Building Bazley's bound for ¹A′, ³A′ and ³A″ in LiH₂³⁺ (triangle with sides R and 3R/2 at 120°, R = 1.25 bohr)

Two electrons move in the continuum around fixed nuclei: H(1) is a distance R from H(2) and Li is 3R/2 from it, at an angle of 120°, where R = 1.25. In atomic units Ĥ = h₁ + h₂ + 1/r₁₂, with h = −∇²/2 − 1/r_H(1) − 1/r_H(2) − 3/r_Li. Energies omit the nuclear repulsion, 1/1.25 + 3/1.875 + 3/2.724 ≈ 3.501. The point group is Cs, with H(1) at (1.84, 0, 0), H(2) at (0.78, −0.66, 0) and Li at (−0.87, 0.22, 0). In each of the sectors ¹A′ (totally symmetric), ³A′ and ³A″ (transforming like z), the levels are E₀ ≤ E₁ ≤ …, with each multiplet counted once. Which configurations carry the lower bound on E₀?

Bounds are rounded outwards (lower ones down, upper ones up). Gaps and percentages come from the printed numbers.

The states of h below −0.599 are counted by the eigenvalues above 1 of its Birman–Schwinger kernel. Expanding that in 1950 Sturmians, with a bound on the rest, shows that eigenvalue number 30 is at most 0.985, so there are only 29: 19×a′ + 10×a″. Gaussian orbitals |i⟩ approximate those, and 5×a′ + 2×a″ more, marked °, allow for correlation. Bounds on their residuals prove h ≥ Σ eᵢ|i⟩⟨i| − 0.599(1 − P), where P projects on all 36. These are the main ones used below, with their radius about the centre of charge, their mean inverse distance from each kind of centre (which shows where they sit) and their e:

orbital | √⟨r²⟩ | ⟨1/r_H(1)⟩ | ⟨1/r_H(2)⟩ | ⟨1/r_Li⟩ | e
1a′ | 1.05 | 0.37 | 0.54 | 3.00 | −5.413
2a′ | 1.44 | 0.88 | 1.26 | 0.63 | −2.780
3a′ | 1.77 | 0.52 | 0.60 | 0.72 | −2.013
1a″ | 1.75 | 0.39 | 0.53 | 0.77 | −1.969
4a′ | 2.0 | 0.84 | 0.63 | 0.68 | −1.801
5a′ | 2.3 | 0.33 | 0.39 | 0.80 | −1.747
2a″ | 2.4 | 0.50 | 0.53 | 0.48 | −1.348
7a′ | 3.0 | 0.41 | 0.53 | 0.40 | −1.256
4a″ | 3.7 | 0.27 | 0.32 | 0.39 | −1.013
10a′ | 3.6 | 0.43 | 0.41 | 0.40 | −0.923
11a′ | 4.3 | 0.23 | 0.26 | 0.38 | −0.910
12a′ | 3.8 | 0.41 | 0.33 | 0.35 | −0.885
7a″ | 4.7 | 0.28 | 0.29 | 0.28 | −0.756
10a″ | 6.2 | 0.18 | 0.21 | 0.24 | −0.619
20a′° | 2.4 | 0.46 | 0.76 | 1.45 | −0.463
21a′° | 2.7 | 1.44 | 0.65 | 0.71 | −0.423
22a′° | 2.4 | 0.50 | 0.46 | 2.36 | −0.322
12a″° | 2.9 | 0.35 | 0.50 | 1.11 | −0.040

Without repulsion a configuration has its bare energy, the sum of its e. A state with an electron outside P is only known to lie above −5.413 − 0.599 = −6.012, a ceiling on every bound from these orbitals. Bazley's projection restores part of the repulsion: by Cauchy–Schwarz, 1/r₁₂ is at least the operator that is (Q r₁₂ Q)⁻¹ on a set Q of configurations and 0 elsewhere, so that replacement lowers every level. A bound is set either by an eigenvalue of the matrix inside Q or by something left outside. Q starts from the lowest configuration. Each later step adds the lowest one outside if that holds the bound down, and otherwise the one that gains most at that step. The first few give a certificate: with their bare energies D on a diagonal and a rounded matrix M ≥ Q r₁₂ Q, completing squares in D + M⁻¹ − x leaves as many negative ones as there are eigenvalues below x. That is done with the exact M⁻¹ and shown rounded, without terms under 0.0005, and rounding M and x can leave it a little below the table's row for the same configurations. The conclusions use each table's last row, and not these short certificates.

¹A′ has 24·25/2 (a′⊗a′) + 12·13/2 (a″⊗a″) = 378 configurations. From above, 128 correlated Gaussians give −9.1028, which leaves 1.7232 to recover from bare (1a′)².

added to Q | its bare energy | bound set by | E₀ ≥ | recovered
(1a′)² | −5.413 − 5.413 = −10.826 | Q's matrix | −9.460 | 79.3%
1a′ 5a′ | −5.413 − 1.747 = −7.160 | Q's matrix | −9.430 | 81.0%
1a′ 22a′° | −5.413 − 0.322 = −5.735 | Q's matrix | −9.401 | 82.7%
1a′ 11a′ | −5.413 − 0.910 = −6.323 | Q's matrix | −9.387 | 83.5%
1a′ 21a′° | −5.413 − 0.423 = −5.836 | Q's matrix | −9.373 | 84.3%
1a′ 2a′ | −5.413 − 2.780 = −8.193 | Q's matrix | −9.359 | 85.1%
1a′ 12a′ | −5.413 − 0.885 = −6.298 | Q's matrix | −9.353 | 85.5%
all 378 |  | Q's matrix | −9.266 | 90.5%

For the first three, with x = −9.404:

rows of M | rows of M⁻¹, to four decimals | diagonal of D + M⁻¹ − x
0.733  −0.192  −0.142 | 1.4386  0.1716  0.1520 | 0.0166
−0.192  1.895  −0.322 | 0.1716  0.5656  0.1209 | 2.8096
−0.142  −0.322  1.708 | 0.1520  0.1209  0.6209 | 4.2899

The quadratic form is about 4.290(v₃ + 0.035v₁ + 0.028v₂)² + 2.806(v₂ + 0.060v₁)² + 0.0013v₁². Outside Q nothing is below 1a′ 2a′ at −8.193, so E₀ ≥ −9.404, against the table's −9.401.

³A′ has 24·23/2 (a′⊗a′) + 12·11/2 (a″⊗a″) = 342 configurations. From above, 256 correlated Gaussians give −7.6506, which leaves 0.5424 to recover from bare 1a′ 2a′.

added to Q | its bare energy | bound set by | E₀ ≥ | recovered
1a′ 2a′ | −5.413 − 2.780 = −8.193 | Q's matrix | −7.706 | 89.8%
1a′ 4a′ | −5.413 − 1.801 = −7.214 | Q's matrix | −7.692 | 92.4%
2a′ 4a′ | −2.780 − 1.801 = −4.581 | Q's matrix | −7.690 | 92.7%
1a′ 7a′ | −5.413 − 1.256 = −6.669 | Q's matrix | −7.687 | 93.3%
2a′ 20a′° | −2.780 − 0.463 = −3.243 | Q's matrix | −7.685 | 93.7%
2a′ 5a′ | −2.780 − 1.747 = −4.527 | Q's matrix | −7.684 | 93.8%
1a′ 10a′ | −5.413 − 0.923 = −6.336 | Q's matrix | −7.683 | 94.0%
all 342 |  | Q's matrix | −7.672 | 96.1%

For the first three, with x = −7.692:

rows of M | rows of M⁻¹, to four decimals | diagonal of D + M⁻¹ − x
2.06  −0.49  −0.18 | 0.5154  0.1126  0.0364 | 0.0144
−0.49  2.22  0.07 | 0.1126  0.4755  −0.0056 | 0.9535
−0.18  0.07  2.33 | 0.0364  −0.0056  0.4322 | 3.5432

The quadratic form is about 3.543(v₃ + 0.010v₁ − 0.002v₂)² + 0.953(v₂ + 0.118v₁)² + 0.0007v₁². Outside Q nothing is below 1a′ 3a′ at −7.426, so E₀ ≥ −7.692, against the table's −7.690.

³A″ has 24·12 (a′⊗a″) = 288 configurations. From above, 256 correlated Gaussians give −6.7458, which leaves 0.6362 to recover from bare 1a′ 1a″.

added to Q | its bare energy | bound set by | E₀ ≥ | recovered
1a′ 1a″ | −5.413 − 1.969 = −7.382 | Q's matrix | −6.804 | 90.9%
1a′ 4a″ | −5.413 − 1.013 = −6.426 | Q's matrix | −6.794 | 92.4%
1a′ 12a″° | −5.413 − 0.040 = −5.453 | Q's matrix | −6.789 | 93.2%
1a′ 10a″ | −5.413 − 0.619 = −6.032 | Q's matrix | −6.785 | 93.8%
1a″ 5a′ | −1.969 − 1.747 = −3.716 | Q's matrix | −6.781 | 94.5%
5a′ 12a″° | −1.747 − 0.040 = −1.787 | Q's matrix | −6.780 | 94.6%
1a′ 7a″ | −5.413 − 0.756 = −6.169 | Q's matrix | −6.779 | 94.8%
all 288 |  | Q's matrix | −6.764 | 97.1%

For the first three, with x = −6.79:

rows of M | rows of M⁻¹, to four decimals | diagonal of D + M⁻¹ − x
1.729  −0.409  −0.173 | 0.6045  0.0824  0.0665 | 0.0125
−0.409  3.365  −0.450 | 0.0824  0.3170  0.0737 | 0.6810
−0.173  −0.450  2.130 | 0.0665  0.0737  0.4904 | 1.8274

The quadratic form is about 1.827(v₃ + 0.036v₁ + 0.040v₂)² + 0.678(v₂ + 0.118v₁)² + 0.0007v₁². Outside Q nothing is below 1a′ 2a″ at −6.761, so E₀ ≥ −6.79, against the table's −6.789.

Taking out of the full Q every configuration with an orbital of one symmetry lowers the bounds by:

orbitals | ¹A′ | ³A′ | ³A″
a′ | 1.560 (to bare (1a′)²) | 0.521 (to bare 1a′ 2a′) | 0.618 (to bare 1a′ 1a″)
a″ | 0.018 | 0.001 | 0.618 (to bare 1a′ 1a″)

The full bounds took 29 s. In the vector that attains each (uncertified), the slack comes from the projected repulsion and from replacing h by e. Those two parts reach from the unrounded bound up to that vector's own true energy, and so need not add up to the gap to the Gaussians' upper bound. That gap is also given relative to the ionization energy (the ion's ground energy, from a separate trial function, less this level's upper bound: −5.406 + 9.102 = 3.696 for ¹A′, −5.406 + 7.650 = 2.244 for ³A′, −5.406 + 6.745 = 1.339 for ³A″).

sector | leading weights | true − projected repulsion | ⟨h₁ + h₂⟩ − bare | gap
¹A′ | (1a′)² 0.978, 1a′ 5a′ 0.0073, 1a′ 2a′ 0.0067 | 1.6372 − 1.4773 = 0.1599 | 0.0263 | 0.1632 (4.4%)
³A′ | 1a′ 2a′ 0.978, 1a′ 4a′ 0.017, 1a′ 3a′ 0.0025 | 0.5049 − 0.4979 = 0.0070 | 0.0157 | 0.0214 (0.95%)
³A″ | 1a′ 1a″ 0.924, 1a′ 2a″ 0.050, 1a′ 4a″ 0.020 | 0.5679 − 0.5582 = 0.0097 | 0.0120 | 0.0182 (1.4%)